Cutting a 14-site piece of the square lattice into fragments: lower bounds in the Hubbard model

The sites, with one orbital each, lie on a square grid:

 1   2   3   4       5   6
 7   8   9  10  11  12  13
                14

The 17 nearest-neighbour bonds are 1–2–3–4, 5–6, 7–8–…–13, 1–7, 2–8, 3–9, 4–10, 5–12, 6–13 and 11–14. The Hamiltonian is H = −t Σ hᵢⱼ + U Σ nᵢ↑nᵢ↓, where hᵢⱼ = Σσ (c†ᵢσ cⱼσ + h.c.) hops along a bond. Here t = 1 and U = 8, so energies are in units of t.

We bound E₀, the lowest energy of this finite lattice model with 14 electrons, using interacting pieces of at most six sites.

Bounds are rounded outwards (lower ones down, upper ones up, after a tiny safety margin that can shift even round values). Gaps and percentages come from the printed numbers.

From above, the best determinant found, which breaks spin symmetry with |n↑ − n↓| up to 0.97, gives −4.089 and a matrix-product state of bond dimension 200 gives E₀ ≤ −5.163, with a hopping energy of −9.42. For a lower bound, put xᵢ = nᵢ − 1 and qᵢ = xᵢ²/2. Since Σxᵢ = 0, the on-site terms equal 8Σqᵢ. If H is cut into pieces, E₀ is at least the sum of their lowest eigenvalues, each taken over all electron numbers N and spins S (Anderson's bound).

Start with the bonds. Each term is shared equally among those of the 17 pieces that contain it. Like pieces share a row.

piece | how many | N, S | energy ≥
−h₁₂ + 4q₁ + (8/3)q₂ | 6 | 2, 0 | −0.9368
−h₁₇ + 4(q₁ + q₇) | 3 | 2, 0 | −0.8285
−h₂₃ + (8/3)(q₂ + q₃) | 7 | 2, 0 | −1.0704
−h₁₁,₁₄ + (8/3)q₁₁ + 8q₁₄ | 1 | 2, 0 | −0.6667

So E₀ ≥ −6×0.9368 − 3×0.8285 − 7×1.0704 − 0.6667 = −16.2658. The pieces' ground states disagree: ⟨q₁₁⟩ is 0.050 in {11, 14} but 0.111 in {11, 12} (the symmetry-averaged trial state has 0.047). Moving a little of a term to the piece where it contributes the higher energy raises the sum.

The next table tunes the shares, then adds a free-electron piece that spans the whole graph (its minimum is −Σ|one-electron levels|), and then lets overlapping pieces trade terms Sᵢ·Sⱼ, xᵢxⱼ and longer hops that cancel in the sum. A piece that lies inside a larger one is dropped. A linking piece is a bond that those rings miss, with its neighbours if that makes at most six.

pieces | how many | sites in each | equal | tuned | free piece | trades | gap/hopping energy | seconds
bonds | 17 | 2 | −16.266 | −16.046 | −13.162 | −13.162 | 85% | 1
stars (a site and its neighbours) | 13 | 3–4 | −8.756 | −6.790 | −6.790 | −6.676 | 16% | 3.2
connected triples | 27 | 3 | −10.121 | −8.589 | −8.589 | −8.534 | 36% | 5.6
squares with linking pieces | 6 | 4–6 | −7.551 | −6.766 | −6.766 | −6.657 | 16% | 11
connected sets of four | 38 | 4 | −9.505 | −6.284 | −6.284 | −5.969 | 8.6% | 29
fused squares (joined in pairs where they share a bond) with linking pieces | 5 | 4–6 | −6.623 | −5.549 | −5.549 | −5.447 | 3.0% | 22
bonds with all their neighbours | 8 | 5–6 | −7.070 | −5.438 | −5.438 | −5.388 | 2.4% | 47

For the bonds with all their neighbours, the three steps remove 86%, 0% and 3% of the equal shares' gap. The connected sets of four end above the squares with linking pieces, although the latter have up to six sites.

Here is a whole certificate on the bonds with all their neighbours, with the shares from the column “tuned” rounded. A piece's slack is its mean in the trial state less its bound.

piece | copies | N, S | energy ≥ | slack
0.01(q₂ + q₃) | 1 | 2, 0 or 2, 1 | −0.001 | 0.002
−(h₁₂ + h₁₇ + h₇₈) − 0.5h₂₃ − 0.97h₂₈ − 0.03h₃₉ − 0.54h₈₉ + 8(q₁ + q₇) + 7.87q₂ − 0.21q₃ + 8.17q₈ − 0.08q₉ | 1 | 6, 0 | −1.599 | 0.055
−0.5h₂₃ − 0.03h₂₈ − 0.85h₃₄ − 0.82h₃₉ − 0.46(h₄,₁₀ + h₉,₁₀) − 0.33h₈₉ + 0.12q₂ + 7.96q₃ + 5.69q₄ − 0.15q₈ + 5.74q₉ + 1.25q₁₀ | 1 | 5, 1/2 or 7, 1/2 | −1.098 | 0.094
0.01q₈ + 0.02q₉ | 1 | 2, 0 or 2, 1 | −0.001 | 0.002
−0.15(h₃₄ + h₃₉) − 0.35h₄,₁₀ − 0.13h₈₉ − 0.36h₉,₁₀ − 0.19h₁₀,₁₁ + 0.24q₃ + 2.17q₄ − 0.03q₈ + 2.31q₉ + 3.24q₁₀ + 0.08q₁₁ | 1 | 6, 0 | −0.428 | 0.047
−0.19h₄,₁₀ − 0.18h₉,₁₀ − 0.81h₁₀,₁₁ − 0.48h₁₁,₁₂ − 0.99h₁₁,₁₄ + 0.14q₄ + 0.01q₉ + 3.51q₁₀ + 7.96(q₁₁ + q₁₄) + 0.1q₁₂ | 1 | 6, 0 | −0.889 | 0.079
−(h₅₆ + h₅,₁₂ + h₆,₁₃ + h₁₂,₁₃) − 0.52h₁₁,₁₂ + 8(q₅ + q₆ + q₁₃) − 0.08q₁₁ + 7.89q₁₂ | 1 | 4, 0 or 6, 0 | −1.435 | 0.011
−0.01h₁₁,₁₄ + 0.04(q₁₁ + q₁₄) + 0.01q₁₂ | 1 | 3, 1/2 | −0.009 | 0.004

So E₀ ≥ −0.001 − 1.599 − 1.098 − 0.001 − 0.428 − 0.889 − 1.435 − 0.009 = −5.460. The slacks add up to 0.294, which is this certificate's gap up to rounding, and 32% of that lies in the piece on {2, 3, 4, 8, 9, 10}. The best entry in the table of all the cuts gives −5.388 ≤ E₀ ≤ −5.163.